An electron in a disc with a harmonic potential: Temple and Lehmann bounds

In effective atomic units, H = −½∇² + 0.125r² acts in the 2D continuum region r < 1.5, with ψ = 0 at r = 1.5. States go as e^(imφ). Enclose E, the lowest level with m = 0. Levels are counted within that sector.

Bounds, including intermediate ones, are rounded outwards (lower ones down, upper ones up). Gaps and percentages come from the printed numbers.

If E < ρ ≤ E₂, the second level, then (H − E)(H − ρ) ≥ 0. That gives Temple's E ≥ ⟨H⟩ − variance/(ρ − ⟨H⟩) whenever ⟨H⟩ < ρ. Since 0.125r² ≥ 0, and the second level without it is at least 6.771, E₂ ≥ 6.771. Rounding down, take ρ = 6.7.

Put r = 1.5x and write the radial function as f(x). On 0 < x < 1,
  Hf = [−64x f″ − 64f′ + 81x³ f]/(288x).
The measure is x dx, and f needs f(1) = 0. The first three basis functions are
  f₁ = 1 − x²,  Hf₁ = 8/9 + (9/32)x² − (9/32)x⁴
  f₂ = x² − x⁴,  Hf₂ = −8/9 + (32/9)x² + (9/32)x⁴ − (9/32)x⁶
  f₃ = x⁴ − x⁶,  Hf₃ = −(32/9)x² + 8x⁴ + (9/32)x⁶ − (9/32)x⁸
i, j | ⟨fᵢ, fⱼ⟩ | ⟨fᵢ, Hfⱼ⟩ | ⟨Hfᵢ, Hfⱼ⟩
1, 1 | 1/6 | 539/2304 | 726667/1658880
1, 2 | 1/24 | 1361/17280 | 1416587/3317760
2, 2 | 1/60 | 2641/34560 | 16570913/17418240
1, 3 | 1/60 | 1361/34560 | 2416907/5806080
2, 3 | 1/120 | 3217/60480 | ≈1.07665003
3, 3 | 1/210 | 7303/161280 | 98676407/69672960

Alone, f₁ has ⟨H⟩ = 539/384 ≈ 1.4036 and variance 0.6581. Subtracting 0.6581/5.296 ≈ 0.1243 gives E ≥ 1.279.
The 2×2 secular equation ε² − 9.668981ε + 11.20692 ≈ 0 has roots 1.3467 and 8.3224 (rounded up), so E ≤ 1.3467. Lehmann's vector, which maximizes the Temple bound, is near
  f = 14f₁ − 5f₂ = 14 − 19x² + 5x⁴,
  Hf = 152/9 − (1993/144)x² − (171/32)x⁴ + (45/32)x⁶,
with ⟨H⟩ = 253921/188352 ≈ 1.348119 and variance 0.012485. Subtracting 0.012485/5.3519 ≈ 0.002333 gives E ≥ 1.34578.
The 3×3 secular equation ε³ − 33.6497ε² + 219.109ε − 236.401 ≈ 0 has roots 1.3461, 6.9185 and 25.386 (rounded up), so E ≤ 1.3461. Lehmann's vector is near
  f = 113f₁ − 54f₂ + 10f₃ = 113 − 167x² + 64x⁴ − 10x⁶,
  Hf = 1336/9 − (56383/288)x² + (1057/32)x⁴ + 18x⁶ − (45/16)x⁸,
with ⟨H⟩ ≈ 1.3461116 and variance 4.126e-4. Subtracting 4.126e-4/5.354 ≈ 0.0000771 gives E ≥ 1.3460345.

More polynomials close the gap, which is given relative to Δ = E₂ − E ≈ 5.51:
functions | Ritz upper | Temple with Ritz's vector | Lehmann lower | gap/Δ | seconds
1 | 1.41 | 1.27 | 1.27 | 0.025 | 0.001
2 | 1.34661 | 1.34229 | 1.34585 | 1.4e-4 | 0.002
3 | 1.3460412 | 1.3460022 | 1.3460353 | 1.1e-6 | 0.003
4 | 1.346039142 | 1.346038999 | 1.346039099 | 7.8e-9 | 0.004

The lower bound that each floor gives, with three functions (the last is min Hψ/ψ for a polynomial with one node):
floor | ρ | Lehmann
potential's minimum | 6.771 | 1.34603669
local energy | 6.85 | 1.34603870
At ρ = 6.7, raising the lower bound from 1.3460353 to 1.346039099 closes 64% of the 3-function gap.

Local-energy bounds on the lowest level at four values of m:
m | lower | upper
0 | 1.3460 | 1.3461
1 | 3.3560 | 3.3561
2 | 5.9758 | 5.9759
3 | 9.1762 | 9.1763
So E lies below every level of m = 1, 2 and 3.